Three-index conditions on a few orbitals: nitrogen trifluoride (NF₃), (6e, 6o)

The model geometry is C3v, with these bond lengths in Å: each N–F 1.35. Angle: F1–N–F2 102°. H is the Coulomb Hamiltonian of 6 electrons in the 6 natural orbitals of a ¹A′ CASSCF/cc-pVDZ solution, with 14 inner orbitals (9 a′, 5 a″) kept full. This finite model is defined by its integrals in double precision, and its lower bounds say nothing about the continuum.

Orbitals (Cs labels; main atomic weights):
1 (a′): σ(N–F); F 2p 54%, N 2p 41%
2 (a′): σ(N–F1); F1 2p 45%, N 2p 31%
3 (a″): σ(N–F2, N–F3); F2/F3 2p 68%, N 2p 31%
4 (a′): σ*(N–F); F 2p 40%, N 2p 27%, N 2s 24%
5 (a′): σ*(N–F1); N 2p 57%, F1 2p 19%
6 (a″): σ*(N–F2, N–F3); N 2p 57%, F2/F3 2p 30%

The determinant Φ with occupations |222000⟩ lies at −352.5533 hartree. E is H's lowest singlet eigenvalue, in millihartree (mEh) from there, and −E will be called the correlation energy. On which orbitals must T1 and T2′ be imposed to mend the DQG lower bound?

Energy bounds are rounded outwards (lower ones down, upper ones up). The gaps and percentages that follow come from the printed numbers.

⟨H⟩ is linear in the one- and two-electron density matrices (the moments), so its minimum under conditions that every state obeys is a lower bound, here certified in interval arithmetic. The minimizing moments are called the optimum. With annihilators a, occupations n = a†a and their total N, ⟨B†B⟩ ≥ 0 for any linear combination B of monomials aa (D), a†a† (Q) or a†a (G). For aaa (T1) or a†aa (T2), the three-electron terms cancel in ⟨B†B + BB†⟩ ≥ 0. T2′ is ⟨B†B + CC†⟩ ≥ 0, where C is of type a†aa and B adds single annihilators to it. The moments are spin-invariant, and obey the sum rules ⟨X(N − 6)⟩ = ⟨XS_z⟩ = 0 for X = 1 or a†a.

Full CI (95 ¹A′ functions) gives a state Ψ with the leading weights |222000⟩ 0.939, |112110⟩ 0.010, |121101⟩ 0.010, |202020⟩ 0.0065, |220002⟩ 0.0065, |022200⟩ 0.0063 and occupations 1.959, 1.958, 1.958, 0.051, 0.037, 0.037. Ψ proves E ≤ −116.4644 and is numerically exact, so a lower bound's gap to that is its own slack. DQG gives E ≥ −121.32 in 0.05 s, a gap of 4.8556 mEh, or 4.2% of the correlation energy.

Restricted to k orbitals, T1 and T2′ are matrices with one row for each operator, or k(2k² − k + 1) spin-adapted rows. The DQG optimum, with (uncertified) occupations 1.954, 1.957, 1.957, 0.047, 0.042, 0.042, violates them by over 10⁻⁵ on 0 of the 15 pairs, 7 of the 20 triples and 14 of the 15 quadruples of orbitals. An eigenvalue is the least value of a condition's mean square over B with coefficients of norm 1. Each line below adds the conditions on one of the most violated sets to DQG, or on all sets of a size at once, as separate matrices.
orbitals | rows | lowest eigenvalue | E ≥ | DQG gap closed
{1,4,5} | 48 | −0.0017 | −121.18 | 2.9%
{1,2,4} | 48 | −0.0012 | −121.28 | 0.8%
{2,4,5} | 48 | −0.0011 | −121.16 | 3.3%
{1,2,4,5} | 116 | −0.0050 | −119.73 | 33%
{1,3,4,6} | 116 | −0.0031 | −121.17 | 3.1%
{1,4,5,6} | 116 | −0.0024 | −120.96 | 7.4%
{3,4,5,6} | 116 | −0.0020 | −120.90 | 8.6%
all pairs | 210 | – | −121.32 | 0%
all triples | 960 | – | −120.96 | 7.4%
all quadruples | 1740 | – | −119.20 | 44%

Now grow the best of those quadruples, 1 [σ(N–F)], 2 [σ(N–F1)], 4 [σ*(N–F)] and 5 [σ*(N–F1)], by adding each time the orbital that exposes the lowest eigenvalue. The DQG optimum violates T1 on the set. Take B₁ = a₅↑a₂↑a₁↑ and B₂ = a₄↑a₂↑a₁↑ (braces are anticommutators).
rounded mean of | Ψ | DQG
{B₁†, B₁} = n₁↑n₂↑n₅↑ + (1−n₁↑)(1−n₂↑)(1−n₅↑) = 1 − n₁↑ − n₂↑ − n₅↑ + n₁↑n₂↑ + n₁↑n₅↑ + n₂↑n₅↑ | 0.0021 | 0.0022
{B₂†, B₂} = n₁↑n₂↑n₄↑ + (1−n₁↑)(1−n₂↑)(1−n₄↑) | 0.0059 | 0.0022
{B₁†, B₂} = [n₁↑n₂↑ − (1−n₁↑)(1−n₂↑)]a†₅↑a₄↑ = −(1 − n₁↑ − n₂↑)a†₅↑a₄↑ | −0.0034 | −0.0030
In the last column the cross term's size exceeds the Cauchy–Schwarz limit √(0.0022×0.0022) = 0.0022. For B = B₁ + B₂, ⟨B†B + BB†⟩ = 0.0022 + 0.0022 − 2×0.0030 = −0.0016, against 0.0012 in Ψ.
The DQG optimum violates T2′ on the set. Take B₁ = a†₄↓a₅↑a₁↑, B₂ = a†₅↓a₅↑a₁↑ and B₃ = a†₅↓a₄↑a₁↑.
rounded mean of | Ψ | DQG
{B₁†, B₁} = n₁↑(1−n₄↓)n₅↑ + (1−n₁↑)n₄↓(1−n₅↑) = n₄↓ − n₁↑n₄↓ + n₁↑n₅↑ − n₄↓n₅↑ | 0.0183 | 0.0241
{B₂†, B₂} = n₁↑n₅↑(1−n₅↓) + (1−n₁↑)(1−n₅↑)n₅↓ | 0.0107 | 0.0088
{B₃†, B₃} = n₁↑n₄↑(1−n₅↓) + (1−n₁↑)(1−n₄↑)n₅↓ | 0.0098 | 0.0040
{B₁†, B₂} = −[n₁↑n₅↑ − (1−n₁↑)(1−n₅↑)]a†₅↓a₄↓ = (1 − n₁↑ − n₅↑)a†₅↓a₄↓ | −0.0036 | −0.0028
{B₁†, B₃} = −[n₁↑ + (1−n₁↑)]a†₅↑a†₅↓a₄↓a₄↑ = −a†₅↑a†₅↓a₄↓a₄↑ | −0.0071 | −0.0097
{B₂†, B₃} = [n₁↑(1−n₅↓) − (1−n₁↑)n₅↓]a†₅↑a₄↑ = (n₁↑ − n₅↓)a†₅↑a₄↑ | −0.0036 | −0.0028
For B = B₁ + B₂ + 2B₃, the last column gives ⟨B†B + BB†⟩ = 0.0241 + 0.0088 + 4×0.0040 − 2×0.0028 − 4×0.0097 − 4×0.0028 = −0.0067, against 0.0182 in Ψ. With 116 rows on {1,2,4,5} (0.09 s), E ≥ −119.73: 33% of the DQG gap is closed.

Adding orbital 3 or 6 would expose an eigenvalue of −0.0017 or −0.0033, so 6 [σ*(N–F2, N–F3)] is next. The previous optimum violates T1 on the enlarged set. Take B₁ = a₆↑a₅↑a₁↑, B₂ = a₆↑a₄↑a₂↑ and B₃ = a₆↑a₅↑a₂↑.
rounded mean of | Ψ | optimum
{B₁†, B₁} = n₁↑n₅↑n₆↑ + (1−n₁↑)(1−n₅↑)(1−n₆↑) = 1 − n₁↑ − n₅↑ − n₆↑ + n₁↑n₅↑ + n₁↑n₆↑ + n₅↑n₆↑ | 0.01281 | 0.01555
{B₂†, B₂} = n₂↑n₄↑n₆↑ + (1−n₂↑)(1−n₄↑)(1−n₆↑) | 0.01246 | 0.01277
{B₃†, B₃} = n₂↑n₅↑n₆↑ + (1−n₂↑)(1−n₅↑)(1−n₆↑) | 0.00592 | 0.00483
{B₁†, B₂} = [n₆↑ + (1−n₆↑)]a†₁↑a†₅↑a₄↑a₂↑ = a†₁↑a†₅↑a₄↑a₂↑ | 0.01126 | 0.01261
{B₁†, B₃} = [n₅↑n₆↑ − (1−n₅↑)(1−n₆↑)]a†₁↑a₂↑ = −(1 − n₅↑ − n₆↑)a†₁↑a₂↑ | 0.00000 | 0.00015
{B₂†, B₃} = [n₂↑n₆↑ − (1−n₂↑)(1−n₆↑)]a†₄↑a₅↑ = −(1 − n₂↑ − n₆↑)a†₄↑a₅↑ | −0.00342 | −0.00400
For B = 3B₁ − 4B₂ − 3B₃, the last column gives ⟨B†B + BB†⟩ = 9×0.01555 + 16×0.01277 + 9×0.00483 − 24×0.01261 − 18×0.00015 − 24×0.00400 = −0.01360, against 0.01561 in Ψ.
The previous optimum violates T2′ on the enlarged set. Take B₁ = a†₅↓a₆↑a₂↑, B₂ = a†₆↓a₅↑a₁↑, B₃ = a†₄↓a₆↑a₂↑ and B₄ = a†₆↓a₄↑a₂↑, with {B₁†, B₂} = {B₂†, B₃} = 0.
rounded mean of | Ψ | optimum
{B₁†, B₁} = n₂↑(1−n₅↓)n₆↑ + (1−n₂↑)n₅↓(1−n₆↑) = n₅↓ − n₂↑n₅↓ + n₂↑n₆↑ − n₅↓n₆↑ | 0.02359 | 0.02373
{B₂†, B₂} = n₁↑n₅↑(1−n₆↓) + (1−n₁↑)(1−n₅↑)n₆↓ | 0.01642 | 0.01653
{B₃†, B₃} = n₂↑(1−n₄↓)n₆↑ + (1−n₂↑)n₄↓(1−n₆↑) | 0.01635 | 0.01619
{B₄†, B₄} = n₂↑n₄↑(1−n₆↓) + (1−n₂↑)(1−n₄↑)n₆↓ | 0.01496 | 0.01569
{B₁†, B₃} = −[n₂↑n₆↑ − (1−n₂↑)(1−n₆↑)]a†₄↓a₅↓ = (1 − n₂↑ − n₆↑)a†₄↓a₅↓ | 0.00760 | 0.00658
{B₁†, B₄} = −[n₂↑ + (1−n₂↑)]a†₆↑a†₆↓a₅↓a₄↑ = −a†₆↑a†₆↓a₅↓a₄↑ | 0.00364 | 0.00336
{B₂†, B₄} = [(1−n₆↓) + n₆↓]a†₁↑a†₅↑a₄↑a₂↑ = a†₁↑a†₅↑a₄↑a₂↑ | 0.01126 | 0.01261
{B₃†, B₄} = −[n₂↑ + (1−n₂↑)]a†₆↑a†₆↓a₄↓a₄↑ = −a†₆↑a†₆↓a₄↓a₄↑ | −0.00708 | −0.00912
For B = B₁ + 2B₂ − 2B₃ − 3B₄, the last column gives ⟨B†B + BB†⟩ = 0.02373 + 4×0.01653 + 4×0.01619 + 9×0.01569 − 4×0.00658 − 6×0.00336 − 12×0.01261 − 12×0.00912 = −0.01142, against 0.01699 in Ψ. With 230 rows on {1,2,4,5,6} (0.2 s), E ≥ −118.85: 51% of the DQG gap is closed.

Orbital 3 [σ(N–F2, N–F3)] comes last. The previous optimum violates T1 on the enlarged set. Take B₁ = a₄↑a₂↑a₁↑ and B₂ = a₆↑a₃↑a₁↑.
rounded mean of | Ψ | optimum
{B₁†, B₁} = n₁↑n₂↑n₄↑ + (1−n₁↑)(1−n₂↑)(1−n₄↑) = 1 − n₁↑ − n₂↑ − n₄↑ + n₁↑n₂↑ + n₁↑n₄↑ + n₂↑n₄↑ | 0.00592 | 0.00518
{B₂†, B₂} = n₁↑n₃↑n₆↑ + (1−n₁↑)(1−n₃↑)(1−n₆↑) | 0.00214 | 0.00164
{B₁†, B₂} = [n₁↑ + (1−n₁↑)]a†₂↑a†₄↑a₆↑a₃↑ = a†₂↑a†₄↑a₆↑a₃↑ | −0.00342 | −0.00331
In the last column the cross term's size exceeds the Cauchy–Schwarz limit √(0.00518×0.00164) = 0.00291. For B = B₁ + 2B₂, ⟨B†B + BB†⟩ = 0.00518 + 4×0.00164 − 4×0.00331 = −0.00150, against 0.00080 in Ψ.
The previous optimum violates T2′ on the enlarged set. Take B₁ = a†₃↓a₆↑a₂↑, B₂ = a†₃↓a₆↑a₁↑, B₃ = a†₁↓a₆↑a₃↑ and B₄ = a†₂↓a₆↑a₃↑.
rounded mean of | Ψ | optimum
{B₁†, B₁} = n₂↑(1−n₃↓)n₆↑ + (1−n₂↑)n₃↓(1−n₆↑) = n₃↓ − n₂↑n₃↓ + n₂↑n₆↑ − n₃↓n₆↑ | 0.02524 | 0.02595
{B₂†, B₂} = n₁↑(1−n₃↓)n₆↑ + (1−n₁↑)n₃↓(1−n₆↑) | 0.02091 | 0.02312
{B₃†, B₃} = (1−n₁↓)n₃↑n₆↑ + n₁↓(1−n₃↑)(1−n₆↑) | 0.00685 | 0.00689
{B₄†, B₄} = (1−n₂↓)n₃↑n₆↑ + n₂↓(1−n₃↑)(1−n₆↑) | 0.00732 | 0.00629
{B₁†, B₂} = [(1−n₃↓)n₆↑ − n₃↓(1−n₆↑)]a†₂↑a₁↑ = −(n₃↓ − n₆↑)a†₂↑a₁↑ | −0.00657 | −0.00561
{B₁†, B₃} = [n₆↑ + (1−n₆↑)]a†₁↓a†₂↑a₃↓a₃↑ = a†₁↓a†₂↑a₃↓a₃↑ | −0.00397 | −0.00446
{B₁†, B₄} = −[n₆↑ + (1−n₆↑)]a†₂↑a†₂↓a₃↓a₃↑ = −a†₂↑a†₂↓a₃↓a₃↑ | −0.00389 | −0.00449
{B₂†, B₃} = −[n₆↑ + (1−n₆↑)]a†₁↑a†₁↓a₃↓a₃↑ = −a†₁↑a†₁↓a₃↓a₃↑ | −0.00668 | −0.00875
{B₂†, B₄} = −[n₆↑ + (1−n₆↑)]a†₁↑a†₂↓a₃↓a₃↑ = −a†₁↑a†₂↓a₃↓a₃↑ | −0.00397 | −0.00446
{B₃†, B₄} = −[n₃↑n₆↑ − (1−n₃↑)(1−n₆↑)]a†₂↓a₁↓ = (1 − n₃↑ − n₆↑)a†₂↓a₁↓ | −0.00085 | −0.00048
For B = B₁ + 2B₂ + 3B₃ + 2B₄, the last column gives ⟨B†B + BB†⟩ = 0.02595 + 4×0.02312 + 9×0.00689 + 4×0.00629 − 4×0.00561 − 6×0.00446 − 4×0.00449 − 12×0.00875 − 8×0.00446 − 12×0.00048 = −0.00800, against 0.01203 in Ψ. With 402 rows on {1,2,3,4,5,6} (0.4 s), E ≥ −116.6170: 97% of the DQG gap is closed, and 0.1526 mEh (0.13% of the correlation energy) is left.

Leaving one orbital out loses part of the full gain, from DQG to T1 and T2′ on all orbitals:
orbital | occupation in Ψ | E ≥ | share of the full gain lost
1 [σ(N–F)] | 1.959 | −119.62 | 64%
2 [σ(N–F1)] | 1.958 | −119.10 | 53%
3 [σ(N–F2, N–F3)] | 1.958 | −118.85 | 47%
4 [σ*(N–F)] | 0.051 | −119.37 | 59%
5 [σ*(N–F1)] | 0.037 | −119.41 | 59%
6 [σ*(N–F2, N–F3)] | 0.037 | −119.10 | 53%

So 5 of the 6 orbitals, with 57% of the rows, bring 53% of what all 6 gain.